The ground-state spin of Mn₅Ni as a 6-site fragment of the face-centred cubic lattice

Sites 1, 2, 3, 5, 6 are Mn²⁺ (s = 5/2); site 4 is Ni²⁺ (s = 1). H = Σ J Sᵢ·Sⱼ over 10 bonds (model values, cm⁻¹):
J = 6 on 1–2, 1–3, 1–5, 2–5, 3–6
J = 2 on 1–4, 2–4, 3–4, 4–5, 4–6
Without diagonalizing, which total spin from 1/2 to 27/2 has the least energy E(S)? M is the total Sᶻ.

Bounds are rounded outwards (lower ones down, upper ones up). Differences and the percentage come from the printed bounds.

Lieb–Mattis fails on the loop 1–2–4–1, with its 3 antiferromagnetic bonds. A best collinear state turns 2, 3, 4 down and frustrates 1–5, 2–4, 3–4, for an energy −212.5 + 2×47.5 = −117.5 and |M| = 3/2.

S(A) sums the spins on the sites A, and a ⊗ b → c gives the sizes of two spins and of their sum. In a coupled state Sᵢ acts as gᵢS(A) (projection theorem), with g = 1 at first. Joining A to B adds the energy K times the product S(A)·S(B), where K = Σ J gᵢgⱼ over the bonds between them:
  Align S(1,6) to 5: g = 1/2.
  S₂ with S₅, 5/2 ⊗ 5/2 → 2: product (6 − 8.75 − 8.75)/2 = −5.75, K = 6, energy −34.5; g scales by 1/2 and 1/2.
  S(2,5) with S₃, 2 ⊗ 5/2 → 9/2: product (24.75 − 6 − 8.75)/2 = 5, K = 0, energy 0; g scales by (6 + 5)/24.75 = 4/9 and 5/9.
  S(1,6) with S(2,3,5), 5 ⊗ 9/2 → 1/2: product (0.75 − 30 − 24.75)/2 = −27, K = 2×6×(2/9)×(1/2) + 2×6×(1/2)×(5/9) = 14/3, energy −126; g scales by (30 − 27)/0.75 = 4 and −3.
  S(1,2,3,5,6) with S₄, 1/2 ⊗ 1 → 1/2: product (0.75 − 0.75 − 2)/2 = −1, K = 2×2×2 + 2×2×(−2/3) + 2×(−5/3) = 2, energy −2.
So min E ≤ −34.5 − 126 − 2 = −162.5, with S = 1/2. A matrix-product state certifies E(1/2) ≤ −164.3. Any sector with a lower bound above that is out.

Split H − 11M into solvable pieces, whose minima add up to a lower bound. M′ is a piece's own M:
  4.5 S₁·S₃ is least at 5/2 ⊗ 5/2 → 0: 4.5×(−8.75) = −39.375
  2.5 S₃·S₆ − 5M′ is least at 5/2 ⊗ 5/2 → 1: 2.5×(−7.75) − 5×1 = −24.375
  1.5 S₃·S(1,6) is least at 5/2 ⊗ 5 → 5/2: 1.5×(−15) = −22.5
  2 S(1,2,5)² − 6M′ is least at spin 1/2: 2×0.75 − 6×(1/2) = −1.5
  S(3,4,6)² − 6M′ is least at spin 2: 6 − 6×2 = −6
  S(1,2,4,5)² − 5M′ is least at spin 3/2: 3.75 − 5×(3/2) = −3.75
Bonds in several pieces get their full J: 4 + 2 = 6 on 1–2, 2–5; 4.5 + 1.5 = 6 on 1–3; 2.5 + 2 + 1.5 = 6 on 3–6. The pieces' fields total 6 + 5 = 11 on every site. Subtract the squares' s(s+1) terms, 100.25. The sum is −39.375 − 24.375 − 22.5 − 1.5 − 6 − 3.75 − 100.25 = −197.75, so at M = S, E(S) ≥ −197.75 + 11S. That reaches −164.3 at S ≈ 3.04, and excludes S ≥ 7/2.

A moment bound minimizes ⟨H⟩ requiring only ⟨O†O⟩ ≥ 0 for spin polynomials O of a given degree (at degree 3, scalars and vectors on connected sites), and that S² acts as S(S+1) in the moments used. Optimality adds two facts about a sector's lowest state: ⟨[H, Sᵢ·Sⱼ×Sₖ]⟩ = 0, and ⟨[O, [H, O]]⟩ ≥ 0 for O = Σ c Sᵢ·Sⱼ. Certified bounds on E(S) (costs are for S = 1/2), with a dash where one wasn't run:
S | multiplets | degree 1 (11 moments, <0.1 s) ≥ | degree 2 (87, <0.1 s) ≥ | + optimality (87, 0.1 s) ≥ | + degree 3 (357, 0.8 s) ≥ | trial ≤
1/2 | 129 | −184.85 | −164.48 | −164.45 | −164.45 | −164.30
3/2 | 240 | −181.87 | −161.48 | −161.46 | −161.31 | −161.30
5/2 | 315 | −175.81 | −154.96 | – | – | –
At S = 1/2 the degree 3 minimization didn't converge, so the previous column's bound is repeated.
The spins not listed are already excluded.

Degree 1 removes none; degree 2 removes S = 3/2 and 5/2. E(1/2) is enclosed to 0.15 cm⁻¹ (0.091% of 164.3). So the ground state has S = 1/2, and not the collinear 3/2. The lowest level of another spin lies between −161.31 + 164.3 = 2.99 and −161.3 + 164.45 = 3.15 cm⁻¹ higher.

Uncertified, symmetrized ⟨Sᵢ·Sⱼ⟩ at S = 1/2 in the last relaxation (trial state in brackets), for one bond of each symmetry class: −3.25 (−3.25) on 1–2, −6.98 (−6.98) on 1–3, −1.65 (−1.67) on 1–4, 0.60 (0.61) on 2–4, −5.73 (−5.75) on 2–5, 1.63 (1.65) on 3–4, −7.82 (−7.83) on 3–6, −2.19 (−2.21) on 4–6.